Coupled CH₃ and CD₃ tops in 2,3-dimethyl-1,3-butadiene

In 2,3-dimethyl-1,3-butadiene (SMILES C=C(C)C(=C)C), with the dihedral C(also bonded to H and H)–C–C–C(also bonded to H and H) near 180°, top 1 is a CH₃ on C and top 2 a CD₃ on C. Let φᵢ be top i's angle from the potential's minimum, right-handed about the bond that points out to it. With pᵢ = −i∂/∂φᵢ, yᵢ = 1 − cos 3φᵢ and sᵢ = sin 3φᵢ, the model on the torus is, in cm⁻¹,

H = 5.43p₁² + 2.79p₂² − 0.28p₁p₂ + 552y₁ + 528y₂ + 17y₁y₂ − 100s₁s₂.

The potential was fitted to MP2/def2-TZVP energies of relaxed structures (rms error 50 cm⁻¹), and the kinetic terms come from the moments of inertia; the rounded numbers define H. Each pᵢ is conserved modulo 3. Let E(σ₁,σ₂) be the lowest level with pᵢ ≡ σᵢ, and bound E(0,0), E(1,0), E(0,1), E(1,1) and E(1,−1) well enough to order them. All claims are about this model, not about experiment.

Bounds, including derived ones and the separated tops' levels, are rounded outwards (lower ones down, upper ones up), unless marked ≈. The percentage comes from the printed numbers.

First separate the tops, using −0.28p₁p₂ ≥ −0.14(p₁² + p₂²), 17y₁y₂ ≥ 0 and −100s₁s₂ ≥ −50(s₁² + s₂²). Then H ≥ h₁ + h₂, with h₁ = 5.29p₁² + 552y₁ − 50s₁² and h₂ = 2.65p₂² + 528y₂ − 50s₂². Plane waves with a bounded tail give their two lowest levels from below: h₁ has 102.457 and 304.242 for σ = 0, and 102.457 and 304.242 for σ = ±1; h₂ has 70.89 and 211.351 for σ = 0, and 70.89 and 211.351 for σ = ±1. The sum of the two tops' lowest levels bounds a sector's lowest level. The smaller sum with one top excited, β, bounds its next level.

In every sector the separable bound is 173.347, and β = 313.808.

Against the upper bound E(0,0) ≤ 192.549614 found below, this is 19.2 too low (10% of E(0,0), in 400 ms), whereas the product state closest to the last Ritz vector below gives E(0,0) ≤ 192.96, 0.41 higher. Switching on one coupling at a time (uncertified), −0.28p₁p₂ moves the level by −0.030 and leaves a slack of 3.4; 17y₁y₂ moves the level by 0.14 and leaves a slack of 0.14; −100s₁s₂ moves the level by −0.65 and leaves a slack of 16.

In waves with pᵢ = σᵢ + 3kᵢ, the diagonal is the kinetic energy plus 1097, and the elements for a step in (p₁, p₂) are −284.5 for ±(3, 0), −272.5 for ±(0, 3), 29.25 for ±(3, 3) and −20.75 for ±(3, −3). Keep |kᵢ| ≤ M. The Ritz vector's mean and variance, evaluated exactly, go into Temple's inequality with β. In the table it first beats the separable bound at M = 4, where it is 192.833 − 289.01/(313.808 − 192.833) ≈ 190.44 for E(0,0). Differences between sectors are taken before the levels' bounds are rounded.

M | E(0,0) | E(1,0) − E(0,0) | E(0,1) − E(0,0) | E(1,1) − E(1,−1) | time
1 | no bound | no bound | no bound | no bound | 10 ms
2 | [46, 221] | [−183, 177] | [−179, 176] | [−191, 191] | 20 ms
3 | [172, 197] | [−26, 24] | [−25, 24] | [−28, 28] | 30 ms
4 | [190.4, 192.9] | [−2.7, 2.5] | [−2.9, 2.5] | [−3.2, 3.2] | 50 ms
5 | [192.41, 192.57] | [−0.17, 0.16] | [−0.21, 0.16] | [−0.23, 0.23] | 80 ms
6 | [192.5440, 192.5501] | [−0.007, 0.007] | [−0.010, 0.007] | [−0.011, 0.011] | 100 ms
7 | [192.54947, 192.54963] | [−0.00015, 0.00017] | [−0.00029, 0.00017] | [−0.00030, 0.00030] | 200 ms
8 | [192.549611, 192.549615] | [1.04×10⁻⁵, 1.56×10⁻⁵] | [−5.4×10⁻⁶, 2.8×10⁻⁶] | [−6×10⁻⁶, 6×10⁻⁶] | 200 ms
9 | [192.549613, 192.549614] | [1.2990×10⁻⁵, 1.3050×10⁻⁵] | [−5.8×10⁻⁸, 4.2×10⁻⁸] | [−8×10⁻⁸, 8×10⁻⁸] | 300 ms
10 | [192.549613, 192.549614] | [1.3019×10⁻⁵, 1.3021×10⁻⁵] | [1.018×10⁻⁸, 1.105×10⁻⁸] | [−7×10⁻¹⁰, 7×10⁻¹⁰] | 400 ms
11 | [192.549613, 192.549614] | [1.3019×10⁻⁵, 1.3020×10⁻⁵] | [1.0793×10⁻⁸, 1.0799×10⁻⁸] | [−4.0×10⁻¹², 4.0×10⁻¹²] | 400 ms
12 | [192.549613, 192.549614] | [1.3019×10⁻⁵, 1.3020×10⁻⁵] | [1.0797×10⁻⁸, 1.0798×10⁻⁸] | [−2.0×10⁻¹⁴, 1.7×10⁻¹⁴] | 600 ms
13 | [192.549613, 192.549614] | [1.3019×10⁻⁵, 1.3020×10⁻⁵] | [1.0797×10⁻⁸, 1.0798×10⁻⁸] | [−1.96×10⁻¹⁵, −1.83×10⁻¹⁵] | 800 ms

The sign of E(1,0) − E(0,0) is fixed at M = 8, the sign of E(0,1) − E(0,0) is fixed at M = 10 and the sign of E(1,1) − E(1,−1) is fixed at M = 13. The last row's bounds also put E(1,0) − E(0,1) in [1.3009×10⁻⁵, 1.3010×10⁻⁵] and E(1,1) − E(1,0) in [1.0797×10⁻⁸, 1.0798×10⁻⁸], so the order in 2,3-dimethyl-1,3-butadiene is E(0,0) < E(0,1) < E(1,0) < E(1,1) < E(1,−1). The splitting E(1,0) − E(0,0) is 390.29 to 390.33 kHz. For independent tops the splittings would add; here the mean of E(1,±1) departs from that by an amount in [2.7×10⁻¹⁶, 4.4×10⁻¹⁶]. Alone, and uncertified, −0.28p₁p₂ would make E(1,1) − E(1,−1) equal to −1.9×10⁻¹⁵, and −100s₁s₂ to 9.5×10⁻¹⁷.

Gaps and ratios use the printed bounds unless stated. Intermediate decimals and uncertified values are each rounded from full precision. The conclusions use the row M = 13.